Ground-state conditions that use the Hamiltonian: 5 electrons in 6 orbitals of SH at 2.55 Å

SH, with its nuclei 2.55 Å apart along z. We keep 5 electrons in 6 localized ROHF/cc-pVTZ orbitals of the doublet, and freeze the other 12. Filled in the mean field: 1 = px(S), 2 = σ(S–H). Half filled: 3 = py(S). Empty: 4 = σ*(S–H), 5 = outer px(S), 6 = outer σ(S–H). Outer orbitals lie beyond the valence shells.

H = Σ h_pq E_pq + ½ Σ (pq|rs)(E_pq E_rs − δ_qr E_ps), where E_pq = a_p†a_q + b_p†b_q, and a and b annihilate up and down electrons. Our bounds are for this finite model, defined by these rounded integrals, with h_pq = h_qp, (pq|rs) = (qp|rs) = (rs|pq) and all others zero. All energies are in millihartree.
h11 = −1885, h22 = −1680, h33 = −1900, h44 = −1570, h55 = −1013, h66 = −1065, h15 = −272, h24 = −281, h26 = 208, h46 = 152
(11|11) = 471, (11|22) = 307, (11|33) = 425, (11|44) = 309, (11|55) = 365, (11|66) = 351, (22|22) = 383, (22|33) = 309, (22|44) = 391, (22|55) = 263, (22|66) = 303, (33|33) = 487, (33|44) = 312, (33|55) = 340, (33|66) = 341, (44|44) = 427, (44|55) = 262, (44|66) = 304, (55|55) = 314, (55|66) = 291, (66|66) = 323
(12|12) = 13, (13|13) = 26, (14|14) = 14, (15|15) = 64, (16|16) = 31, (23|23) = 13, (24|24) = 156, (25|25) = 6, (26|26) = 40, (34|34) = 14, (35|35) = 10, (36|36) = 9, (45|45) = 4, (46|46) = 39, (56|56) = 14
(11|15) = 98, (11|24) = 109, (11|26) = −47, (11|46) = −39, (22|15) = 43, (22|24) = −28, (22|26) = −64, (22|46) = −18, (33|15) = 93, (33|24) = 111, (33|26) = −52, (33|46) = −44, (44|15) = 49, (44|24) = −55, (44|26) = −66, (44|46) = −5, (55|15) = 56, (55|24) = 70, (55|26) = −30, (55|46) = −24, (66|15) = 58, (66|24) = 68, (66|26) = −45, (66|46) = −29
(12|14) = 13, (12|16) = 1, (12|45) = 4, (12|56) = −8, (13|35) = 10, (14|16) = 1, (14|25) = 2, (14|45) = 4, (14|56) = −6, (15|24) = 39, (15|26) = −24, (15|46) = −22, (16|25) = −5, (16|45) = −1, (16|56) = 5, (23|34) = 13, (23|36) = −5, (24|26) = −6, (24|46) = −44, (25|45) = 3, (25|56) = 2, (26|46) = 24, (34|36) = −5, (45|56) = −1

We want to raise a lower bound on the energy E of the lowest doublet by using that it is an eigenstate, and not just any state. The variational 2-RDM (two-electron reduced density matrix) lower bound, or bootstrap, is a semidefinite program. Its unknowns are the one- and two-body moments (expectation values), and it minimizes ⟨H⟩ under conditions that the true state meets. The moments that it finds, the minimizer, need not be those of any state. They can be taken real, and averaged over spin rotations and the changes of orbitals' signs that leave H unchanged. For an open shell, averaging over rotations makes the program smaller but the bound weaker. They obey the sum rules ⟨N⟩ = 5, ⟨E_pq N⟩ = 5⟨E_pq⟩ and ⟨S²⟩ = ¾. The usual conditions are ⟨O†O⟩ ≥ 0 for every O that removes two electrons (the P condition), adds two (Q) or moves one (G), and each splits into a singlet and a triplet block by the spin of O. We first tried the removal and attachment conditions below on top of P, Q and G, with thresholds just under the exact ones, but together they closed under 1% of the gap. So, to give them more to do, we start with P and Q alone. At each step we try further conditions, going on to larger ones, up to a limit, if none gains much. We shortlist them by their results, and from that list keep the cheapest that gains at least three quarters as much as the best.

For orbital 1, say, α1 = a1†a1, β1 = b1†b1, α1′ = 1 − α1, n1 = E11, m1 = 2 − n1, q1 = n1 − 1, S1 is its spin, and z1, s1 and d1 project on zero, single and double occupation. A configuration lists the number of electrons in each orbital. The upper bound comes from a trial state, here the lowest doublet eigenvector, at −5631.663. Its main configurations, with their weights rounded down, are 221000 74.9%, 201200 15.8%, 211100 8.2%, 211001 0.17%, 021020 0.17%, 111110 0.14%. Numbers are computed in floating point unless they are called proved. Proved bounds are rounded outwards. Unproved energies and gains can be off by 1 in their last digit, as we round them so that they add up. Working uses the printed numbers, an expectation value given without working uses the unrounded moments, and a 0 may be a small number rounded.

If O takes the state into sectors whose energies are all at least E + Δ, then ⟨O†[H, O]⟩ ≥ Δ⟨O†O⟩. With O a combination of single annihilators (removal) or creators (attachment), this is a matrix condition on the two-body moments, as in the extended Koopmans theorem.

We need proved thresholds Δ. The trial state proves E ≤ −5631.663, and P, Q and G prove these bounds on the neighbouring sectors, all rounded outwards.
Removing an electron gives a singlet, at least −5212.652, or a triplet, at least −5282.326. So removal energies are at least −5282.326 − (−5631.663) ≥ 349.
Adding an electron gives a singlet, at least −5654.199, or a triplet, at least −5638.417. So attachment energies are at least −5654.199 − (−5631.663) ≥ −23.

Step 1. P and Q give −5705.496, which leaves a gap of 73.833. We show a few of the moments, rounded, in units of 10⁻³. We mostly pick ones that differ a lot from the trial state's, or that a test below depends on.
moment | meaning | trial state | minimizer
d4 | σ*(S–H) doubly occupied | 160 | 158
m1 | holes in px(S) | 10 | 125
n5 | electrons in outer px(S) | 8 | 104
m1m2 | holes in px(S) times holes in σ(S–H) | 6 | 302
m2n4 | holes in σ(S–H) times electrons in σ*(S–H) | 724 | 945
E51q3 | an electron from px(S) to outer px(S), times excess electrons in py(S) | 0 | −294
E51E42 | electrons from px(S) to outer px(S) and from σ(S–H) to σ*(S–H) | −61 | −776
Against the trial state, the minimizer changes the terms of H that move no electrons by +60.87. Among the others, it saves most on moving two electrons from px(S) and σ(S–H) to σ*(S–H) and outer px(S) (−54.16), then an electron from px(S) to outer px(S) (−28.50), then two electrons from px(S) and σ*(S–H) to σ(S–H) and outer px(S) (−17.21).

The largest Δ at which each condition holds in the trial state is 377 for removal and 26 for attachment, and in the minimizer 161 and 53. That leaves out the eigenvectors of the right-hand side's matrix with eigenvalues under 0.0001.

At each step we search separately for broken removal and attachment inequalities, and reserve up to two numbered tests for them in this step, and up to one in each later step, even if other kinds of test promise more. To find the other numbered tests, we scan thousands of simple inequalities at the minimizer, and pick a few that it breaks, favouring short ones with a large estimated gain.

(1) This tests the energy of removing an electron from px(S) and outer px(S), with O = −b1 + 2 b5. We write out the commutator's largest terms, with the moments as plain numbers, and add the others last.
⟨O†[H, O]⟩ = ⟨401 + 532.5 E51q3 + 755.5 m1n5 − 1293 n5 − 462.5 E51m2 + 214.5 m2 − 208 n4 + …⟩ = 401 + 532.5(−0.2944) + 755.5(0.2028) − 1293(0.104) − 462.5(−0.2618) + 214.5(0.4778) − 208(0.4814) + (−124.6) ≈ 261.81
⟨O†O⟩ = ⟨1 − ½ m1 + 2 n5 − 2 E51⟩ = 1.2938
With Δ = 349, ⟨O†[H, O]⟩ − Δ⟨O†O⟩ = 261.81 − 349(1.2938) ≈ −189.73, which is impossible. The trial state gives 34.83. Mixing in 189.73/224.56 ≈ 84% of the trial state would repair it, so alone it can close at most that much of the gap.

(2) X = α4 + β4 − α2′ takes integer values, so X(X − 1) ≥ 0.
⟨½X(X − 1)⟩ = ⟨α2′ − α2′α4 − α2′β4 + α4β4⟩ = 239 − 237 − 236 + 158 = −76, which is impossible. The trial state gives 1.6.

Erdahl's T1 condition is ⟨O†O + OO†⟩ ≥ 0 for any sum O of products of three annihilators. The three-body terms cancel. T2 is like T1, but for products of a creator followed by two annihilators. Three sets in braces give the orbitals for each of O's three factors. Doublet or quartet limits O to that spin. We can ask that a few orbitals have a positive reduced density matrix, with only the electron numbers and spins that the other orbitals can complete. Its higher moments are new unknowns, shared with any other condition on those orbitals.
A condition's cost is its number of Lagrange multipliers: one for an equation or inequality, and r(r + 1)/2 for each spin block with r rows, which makes 2034 for P, Q and G. Its least eigenvalue is that of its matrix at the current minimizer, in the moments' units, with a row for each distinct product of operators. Its gain is the rise in the bound when we add it and solve again. A density matrix has a row for each allowed state. Higher moments are chosen to make the least eigenvalue as large as possible, even where kept conditions share them.
To search for good orbitals for a type of condition, we estimate the gains of many choices, solve with up to three of the most promising, and list the best. Other candidates may just take the orbitals of a numbered test. In all we solve with 11 conditions, and list 8.
condition | cost | least eigenvalue | gain
(1) alone | 1 | – | 15.509
density matrix of {2,4} | 15 | −19 | 3.491
removal energies ≥ 349 | 21 | – | 15.579
attachment energies ≥ −23 | 21 | – | 0.000
doublet T1 on {4}{2,5}{1,2,4} | 45 | −109 | 17.190
T2 on {1,5}†{2,4}{2,4,5} | 157 | −351 | 41.185
singlet G | 666 | −437 | 64.154
triplet G | 666 | −63 | 17.544
We keep singlet G, and the gap falls to 9.679.

Step 2. The unit is now 10⁻⁴.
moment | meaning | trial state | minimizer
d5 | outer px(S) doubly occupied | 24 | 56
m1 | holes in px(S) | 96 | 1269
s3 | py(S) singly occupied | 10000 | 9519
S1·S5 | spin correlation of px(S) and outer px(S) | −15 | −79
E42 | an electron from σ(S–H) to σ*(S–H) | −256 | −40

(3) While outer px(S) holds one electron, the other orbitals have spin 0 or 1, to make ½ in all. Then S5·S = ½(S² + S5² − (S − S5)²) is ¾ or −¼. So S5·S ≥ −¼ s5.
⟨S5·S⟩ = ⟨¾ s5 + S1·S5 + S2·S5 + S3·S5 + S4·S5 + S5·S6⟩ = ¾(−8) + (−79) + 8 + (−40) + (−27) + (−14) = −158
⟨¼ s5 + S5·S⟩ = ¼(−8) + (−158) = −160, which is impossible. The trial state gives 6.7.

(4) The spin of outer px(S) can't pair fully with px(S) and py(S) at once. They have spin j ≤ 1, and its product with a spin ½ is at least −(j + 1)/2. So S5·(S1 + S3) ≥ −s5.
⟨s5 + S1·S5 + S3·S5⟩ = −8 + (−79) + (−40) = −127, which is impossible. The trial state gives 9.6.

The stability condition is ⟨[O†, [H, O]]⟩ ≥ 0 for every combination O of the E_pq, which keeps N and S and so can't lower the energy.
We solve with 12 conditions, and list 10.
condition | cost | least eigenvalue | gain
(3) alone | 1 | – | 1.284
(4) alone | 1 | – | 1.062
removal energies ≥ 349 | 21 | – | 0.000
attachment energies ≥ −23 | 21 | – | 0.000
doublet T1 on {2,4}{2,4}{2,3,6} | 55 | −268 | 1.347
(4) for every choice of orbitals | 60 | – | 1.722
T2 on {1,5}†{2,4}{2,4,5} | 157 | −72 | 0.550
T2 on {2,3}†{2,3,4}{2,3,4} | 192 | −415 | 3.004
stability condition | 666 | – | 0.000
triplet G | 666 | −138 | 3.674
The last addition has cut the gain of removal energies ≥ 349 from 15.579 to 0.000. We keep T2 on {2,3}†{2,3,4}{2,3,4}, and the gap falls to 6.675.

Step 3.
moment | meaning | trial state | minimizer
d5 | outer px(S) doubly occupied | 24 | 57
m1 | holes in px(S) | 96 | 1571
s3 | py(S) singly occupied | 10000 | 8967
S1·S5 | spin correlation of px(S) and outer px(S) | −15 | −80
E42 | an electron from σ(S–H) to σ*(S–H) | −256 | −114

(5) The spin of px(S) can couple to outer px(S) only while that holds one electron, and S1·S5 is −¾ in a singlet and ¼ in a triplet. So S1·S5 ≥ −¾ s5.
⟨¾ s5 + S1·S5⟩ = ¾(−8) + (−80) = −86, which is impossible. The trial state gives 9.

We solve with 10 conditions, and list 6.
condition | cost | least eigenvalue | gain
removal energies ≥ 349 | 21 | – | 0.000
attachment energies ≥ −23 | 21 | – | 0.000
(5) for every choice of orbitals | 30 | – | 0.988
doublet T1 on {2,4}{2,4}{1,2,5} | 55 | −82 | 0.390
T2 on {5,6}†{1,4}{5,6} | 172 | −61 | 1.281
triplet G | 666 | −95 | 2.801
We keep triplet G, and the gap falls to 3.874.

Step 4.
moment | meaning | trial state | minimizer
m1 | holes in px(S) | 96 | 1493
s3 | py(S) singly occupied | 10000 | 8869
m1q3 | holes in px(S) times excess electrons in py(S) | 0 | 1138
S1·S3 | spin correlation of px(S) and py(S) | 1 | 56
E42 | an electron from σ(S–H) to σ*(S–H) | −256 | −176
Against the trial state, the minimizer changes the terms of H that move no electrons by +4.76. Among the others, it saves most on moving an electron from σ(S–H) to σ*(S–H) (−4.54), then two electrons from px(S) and σ(S–H) to σ*(S–H) and outer px(S) (−2.20).

(6) This tests the amplitude for moving an electron from px(S) to outer px(S) with the T1 operators u = a1b3a5, v = b1a3a5, w = a1b1a3 and x = a3a5b5, writing (u,v) for ⟨u†v + vu†⟩.
(u,u) = ⟨α1β3α5 + α1′β3′α5′⟩ = ⟨α1′ − α1′β3 − α1′α5 + β3α5⟩ = 747 − 676 − 58 + 29 = 42
(v,v) = ⟨β1α3α5 + β1′α3′α5′⟩ = ⟨β1′ − β1′α3 − β1′α5 + α3α5⟩ = 747 − 676 − 45 + 14 = 40
(w,w) = ⟨α1β1α3 + α1′β1′α3′⟩ = ⟨α3 + α1′β1′ − α1′α3 − β1′α3⟩ = 5553 + 55 − 639 − 676 = 4293
(x,x) = ⟨α3α5β5 + α3′α5′β5′⟩ = ⟨1 − α3 − α5 − β5 + α3α5 + α3β5 + α5β5⟩ = 10000 − 5553 − 58 − 58 + 14 + 29 + 40 = 4414
(u,v) = ⟨−a1†b3†b1a3⟩ = 37
(u,w) = ⟨a5†b3†b1a3⟩ = −284
(u,x) = ⟨−a3†b5†b3a1⟩ = 284
(v,w) = ⟨−a5†a1β1′ + a5†a1α3⟩ = −18 + 110 = 92
(v,x) = ⟨−b5†b1 + b5†b1α3 + b5†b1α5⟩ = −(−73) + (−174) + 8 = −93
(w,x) = ⟨a5†b5†b1a1⟩ = −489
For O = 14u − 10v + w − x, (O,O) = 196(42) + 100(40) + 4293 + 4414 − 280(37) + 28(−284) − 28(284) − 20(92) + 20(−93) − 2(−489) = −8047, which is impossible. The trial state gives 7292. So alone it can close at most 8047/15339 ≈ 52% of the gap.

(7) X = m1 − q3 − n5, or 3 less the electrons in px(S), py(S) and outer px(S), takes integer values, so X² ≥ X.
⟨X⟩ = ⟨m1 − q3 − n5⟩ = 1493 − 1107 − 116 = 270
⟨X²⟩ = ⟨1 + m1 + n5 + 2 z1 − s3 + 2 d5 − 2 m1q3 − 2 m1n5 + 2 q3n5⟩ = 10000 + 1493 + 116 + 2(55) − 8869 + 2(40) − 2(1138) − 2(205) + 2(−31) = 182
⟨½X(X − 1)⟩ = ½(182) − ½(270) = −44, which is impossible. The trial state gives 8. So alone it can close at most 44/52 ≈ 85% of the gap.

T2′ extends T2 by letting each of its two squares add its own single annihilators, on any of the same orbitals, to O. Braces limit O to some orbitals.
We solve with 35 conditions, and list 12. From a long list like this one we also drop some at random, but never the best of all.
condition | cost | least eigenvalue | gain
(6) alone | 1 | – | 0.123
(7) alone | 1 | – | 0.057
attachment energies ≥ −23 | 21 | – | 0.000
removal energies ≥ 349 | 21 | – | 0.000
T2 on {2,4,6}†{6}{1,5} | 99 | −5.1 | 0.121
density matrix of {1,3,5} | 104 | −2.8 | 0.954
T2 on {5,6}†{1,4}{5,6} | 172 | −5.5 | 0.008
T1 on {1,2,4,5} | 220 | −46 | 0.391
T1 on {1,2,4,5,6} | 875 | −54 | 0.846
all of T1 | 2695 | −60 | 1.242
T2′ on {1,2,3,4,6}†{2,4}{1,2,3,4} | 2810 | −236 | 1.028
T2′ on {2,3,4,6} | 2928 | −128 | 1.360
We keep all of T1, and the gap falls to 2.632.

Step 5.
moment | meaning | trial state | minimizer
d6 | outer σ(S–H) doubly occupied | 7 | 15
m1 | holes in px(S) | 96 | 1170
s3 | py(S) singly occupied | 10000 | 9091
E42 | an electron from σ(S–H) to σ*(S–H) | −256 | −191
E62m2 | an electron from σ(S–H) to outer σ(S–H), times holes in σ(S–H) | −51 | −107

(8) This tests the amplitude for moving an electron from σ(S–H) to outer σ(S–H) with the T2 operators u = b6†a2a6, v = b2†a2a6 and w = b3†a3a6.
(u,u) = ⟨α2α6β6′ + α2′α6′β6⟩ = ⟨α6 − α2′α6 + α2′β6 − α6β6⟩ = 30 − 28 + 19 − 15 = 6
(v,v) = ⟨α2β2′α6 + α2′β2α6′⟩ = ⟨α2′ − α2′β2′ − α2′α6 + β2′α6⟩ = 1984 − 1573 − 28 + 19 = 402
(w,w) = ⟨α3β3′α6 + α3′β3α6′⟩ = ⟨β3 − α3β3 + α3α6 − β3α6⟩ = 5450 − 904 + 20 − 15 = 4551
(u,v) = ⟨b6†b2α2′ − b6†b2α6⟩ = −53 − 6 = −59
(u,w) = ⟨−a3†b6†b3a2⟩ = −111
(v,w) = ⟨−a2†b3†b2a3⟩ = −212
For O = 20u + 3v + w, (O,O) = 400(6) + 9(402) + 4551 + 120(−59) + 40(−111) + 6(−212) = −2223, which is impossible. The trial state gives 5139.

We solve with 7 conditions, and list 6.
condition | cost | least eigenvalue | gain
(8) with any coefficients | 6 | −7.2 | 0.058
attachment energies ≥ −23 | 21 | – | 0.000
removal energies ≥ 349 | 21 | – | 0.000
T2 on {2,3,6} | 423 | −7.2 | 0.058
T2 on {1,4,6}†{1,2,5}{1,4,5,6} | 2208 | −5.0 | 0.170
T2′ on {2,3,4,6} | 2928 | −122 | 0.886
We keep T2′ on {2,3,4,6}, and the gap falls to 1.746.

How much does the threshold matter? The least removal energy, from the sectors' lowest eigenvalues, is 353.1. We impose the removal condition with several thresholds, valid or not.
Δ | bound at the start | with our other additions
299 | −5696.793 | −5633.409
349 | −5689.917 | −5633.409
382 | −5683.754 | −5633.364
407 | −5678.493 | −5632.610
477 | over 100 above the trial state | over 100 above the trial state
From Δ = 477 on, a result lies above the trial state's −5631.663. So a threshold that is only guessed can give a false bound.

Our five additions cost 7147. Leaving out each addition in turn would lose 6.448, 0.000, 1.768, 0.768 and 0.886. So T2 on {2,3}†{2,3,4}{2,3,4} could now be dropped. For comparison, P, Q and G leave 6.005 alone, or 0.174 with all of T2′.

For the member of the multiplet with Sz = S, which S₊ annihilates, instead of the average over rotations, P, Q and G alone would cost 5772 and leave an energy gap of 1.877.

For the conditions that we kept, the Lagrange multipliers write H as a constant plus terms with nonnegative expectation values (a sum-of-squares certificate, too long to print). Rounding them and the trial state, checking in exact arithmetic and rounding the result outwards proves −5633.409 ≤ E ≤ −5631.663.
Evaluating the certificate in the trial state shows where the remaining gap is, rounded so as to add up: 0.457 in P, 0.005 in Q, 0.444 in singlet G, 0.301 in triplet G, 0.257 in all of T1 and 0.282 in T2′ on {2,3,4,6}. The other condition has under 0.001.